Handy–Bessis bounds for the potential −1/r − 3r + r² (two dimensions, ℓ = 2)

A particle in two dimensions has H = ½p² + V(r), with V = −1/r − 3r + r² and ħ = m = 1. Its angular momentum is ℓ = 2. Bound the lowest level of this sector, E₀.

Bounds, including derived ones, are rounded outwards (lower ones down, upper ones up). Widths come from the printed numbers.

The reduced radial function u obeys −0.5u″ + Uu = Eu, with U = 1.875r⁻² − r⁻¹ − 3r + r², and vanishes at the origin like r^(5/2). The lowest state has no node, so μₜ = ∫rᵗ Gu dr, with G = r^(5/2), are the moments of a positive measure. For a test function Gh, (H − E)Gh = GR with
  R = −0.5h″ − 2.5r⁻¹h′ + (r² − 3r − r⁻¹ − E)h.
At E = E₀, ∫GRu dr = 0. Taking h = rᵗ gives
  μₜ₊₂ − 3μₜ₊₁ − Eμₜ − μₜ₋₁ − 0.5t(t + 4)μₜ₋₂ = 0
With μ₀ = 1, in terms of E, μ₁ and μ₋₁,
  μ₂ = E + 3μ₁ + μ₋₁
  μ₃ = 1 + 3E + 9μ₁ + Eμ₁ + 5.5μ₋₁
  μ₄ = 9 + 9E + E² + 28μ₁ + 6Eμ₁ + 16.5μ₋₁ + Eμ₋₁
  μ₅ = 27 + 29E + 6E² + 97.5μ₁ + 27Eμ₁ + E²μ₁ + 50.5μ₋₁ + 8.5Eμ₋₁

Their Hankel matrix must be positive, also when weighted by r⁻¹. For instance,
  μ₂ − μ₁² = E + 3μ₁ + μ₋₁ − μ₁² ≥ 0
  μ₁μ₃ − μ₂² = −E² + μ₁ − 3Eμ₁ − 2Eμ₋₁ + Eμ₁² − 0.5μ₁μ₋₁ − μ₋₁² ≥ 0
Where that fails, some h has R > 0, which the integral above forbids at E₀. At E = −1.7,
  h = r² − 7r + 12.7
  h′ = 2r − 7
  h″ = 2
  R = r⁴ − 10r³ + 35.4r² − 51r + 22.59 + 4.8r⁻¹
R is positive for r > 0, with minimum 0.21 at r ≈ 1.60. As h > 0 too, the local energy E + R/h exceeds E, and E₀ > −1.7 (Barta).
At E = −0.6,
  h = r⁴ − 9r³ + 22r² + 7r − 56.2
  h′ = 4r³ − 27r² + 44r + 7
  h″ = 12r² − 54r + 44
  R = r⁶ − 12r⁵ + 49.6r⁴ − 65.4r³ − 71r² + 245.3r − 172.72 + 38.7r⁻¹
R is positive for r > 0, with minimum 0.15 at r ≈ 2.50. Here h changes sign at r ≈ 2.84. Kept only where h < 0, so that hR < 0, the test function is a trial state of energy below E, so E₀ < −0.6.
The table has the best bounds found as more moments are used, each with an exactly checked h. Diagonalization guides the search for E. The interval's width is relative to the first excitation energy in this sector, E₁ − E₀ ≈ 1.89.

moments up to | matrix size | E₀ | width | seconds
r² | 2 | none | — | 0.01
r⁴ | 3 | ≥ −1.58 | — | 0.03
r⁶ | 4 | [−1.47, −0.76] | 0.38 | 0.03
r⁸ | 5 | [−1.34, −1.15] | 0.10 | 0.04
r¹⁰ | 6 | [−1.238, −1.200] | 0.020 | 0.05
r¹² | 7 | [−1.237, −1.2266] | 0.0055 | 0.06
r¹⁴ | 8 | [−1.2294, −1.2269] | 0.0013 | 0.07
r¹⁶ | 9 | [−1.22881, −1.22832] | 2.6×10⁻⁴ | 0.08
r²⁰ | 11 | [−1.2285806, −1.228561] | 1.0×10⁻⁵ | 0.1
r²⁴ | 13 | [−1.22857779, −1.22857705] | 3.9×10⁻⁷ | 0.2
r²⁸ | 15 | [−1.22857747, −1.22857744] | 1.6×10⁻⁸ | 0.2

With moments up to r⁸: without the matrix weighted by r⁻¹, only E₀ ≥ −1.34 is found. Any positive factor may multiply both the measure and the test function, which changes the recursion. With moments up to r⁸, and factors scaled to the diagonalized state's size:

factor | E₀ | width
exp(−0.7r) | [−1.252, −1.14] | 0.059
exp(−2r) | [−1.265, −1.185] | 0.042
exp(−4r) | [−1.31, −1.15] | 0.085
exp(−0.2r²) | [−1.234, −1.215] | 0.010
exp(−0.4r²) | [−1.2309, −1.2273] | 0.0019
exp(−r²) | ≤ −1.12 | —

With the factor exp(−0.4r²),
  R = −0.5h″ + (0.8r − 2.5r⁻¹)h′ + (0.68r² − 3r + 2.4 − r⁻¹ − E)h
  0.68μₜ₊₂ − 3μₜ₊₁ + [0.8(t + 3) − E]μₜ − μₜ₋₁ − 0.5t(t + 4)μₜ₋₂ = 0
At E = −1.236,
  h = r⁴ − 9.8r³ + 27.5r² − 23.7r + 51.5
  h′ = 4r³ − 29.4r² + 55r − 23.7
  h″ = 12r² − 58.8r + 55
  R = 0.68r⁶ − 9.664r⁵ + 54.936r⁴ − 158.7688r³ + 243.91r² − 184.2332r + 45.954 + 7.75r⁻¹
R is positive for r > 0, with minimum 0.072 at r ≈ 2.14. Also h > 0, so E₀ > −1.236.
At E = −1.2,
  h = r⁴ + 500r³ − 1400r² − 400r − 7000
  h′ = 4r³ + 1500r² − 2800r − 400
  h″ = 12r² + 3000r − 2800
  R = 0.68r⁶ + 337r⁵ − 2445.2r⁴ + 6927r³ − 11356r² + 15390r − 16400 + 8000r⁻¹
R is positive for r > 0, with minimum 32 at r ≈ 1.45. Here h changes sign at r ≈ 3.90, so E₀ < −1.2.

moments up to | E₀ with this factor | width | seconds
r² | none | — | 0.01
r⁴ | [−1.54, −1.15] | 0.21 | 0.03
r⁶ | [−1.2336, −1.206] | 0.015 | 0.04
r⁸ | [−1.2309, −1.2273] | 0.0019 | 0.05
r¹⁰ | [−1.228624, −1.22840] | 1.2×10⁻⁴ | 0.06
r¹² | [−1.228598, −1.228562] | 1.9×10⁻⁵ | 0.06
r¹⁴ | [−1.2285787, −1.2285753] | 1.8×10⁻⁶ | 0.07
r¹⁶ | [−1.22857766, −1.22857722] | 2.3×10⁻⁷ | 0.08

Together, these bounds put E₀ in [−1.22857747, −1.22857744].

Perturbation theory about the Coulomb potential −5/r, whose lowest state is r^(5/2) exp(−2r), multiplies that state by 1 + h₁ + h₂ + …, with
  h₁ = (384r + 75r² − 40r³)/240
  h₂ = (570519r² + 179160r³ − 102180r⁴ − 18240r⁵ + 6400r⁶)/460800
Its partial sums, of the terms as rounded, compare with the best bounds on E₀ as follows.

order | energy term | sum | (sum − nearer bound)/(E₁ − E₀)
0 and 1 | −0.675 | −0.675 | 0.29
2 | ≈ −1.029 | −1.704 | −0.25
3 | ≈ 0.863 | −0.841 | 0.21
4 | ≈ −1.915 | −2.756 | −0.81
5 | ≈ 20.806 | 18.050 | 10

Let E* be the lowest level for ℓ = 3. With test functions r^(7/2) exp(−0.4r²) h,
  R = −0.5h″ + (0.8r − 3.5r⁻¹)h′ + (0.68r² − 3r + 3.2 − r⁻¹ − E)h
  0.68μₜ₊₂ − 3μₜ₊₁ + [0.8(t + 4) − E]μₜ − μₜ₋₁ − 0.5t(t + 6)μₜ₋₂ = 0
  μ₂ = (−80 + 25E + 75μ₁ + 25μ₋₁)/17
  μ₃ = (−11150 + 3750E + 7850μ₁ + 850Eμ₁ + 6725μ₋₁)/578
  μ₄ = (−394250 + 111250E + 21250E² + 297200μ₁ + 127500Eμ₁ + 402375μ₋₁ + 21250Eμ₋₁)/9826
At E = −0.426,
  h = r⁴ − 9.1r³ + 23.5r² − 19.6r + 50.3
  h′ = 4r³ − 27.3r² + 47r − 19.6
  h″ = 12r² − 54.6r + 47
  R = 0.68r⁶ − 9.188r⁵ + 50.106r⁴ − 139.6646r³ + 204.915r² − 138.2996r + 13.9878 + 18.3r⁻¹
R is positive for r > 0, with minimum 0.012 at r ≈ 1.33. Also h > 0, so E* > −0.426.
At E = −0.38,
  h = r² − 3.7r − 2.5
  h′ = 2r − 3.7
  h″ = 2
  R = 0.68r⁴ − 5.516r³ + 14.58r² − 9.706r − 13.25 + 15.45r⁻¹
R is positive for r > 0, with minimum 0.053 at r ≈ 1.68. Here h changes sign at r ≈ 4.28, so E* < −0.38.
Moments up to r¹⁶ put E* in [−0.42334172, −0.42334162], and E* − E₀ in [0.80523572, 0.80523585].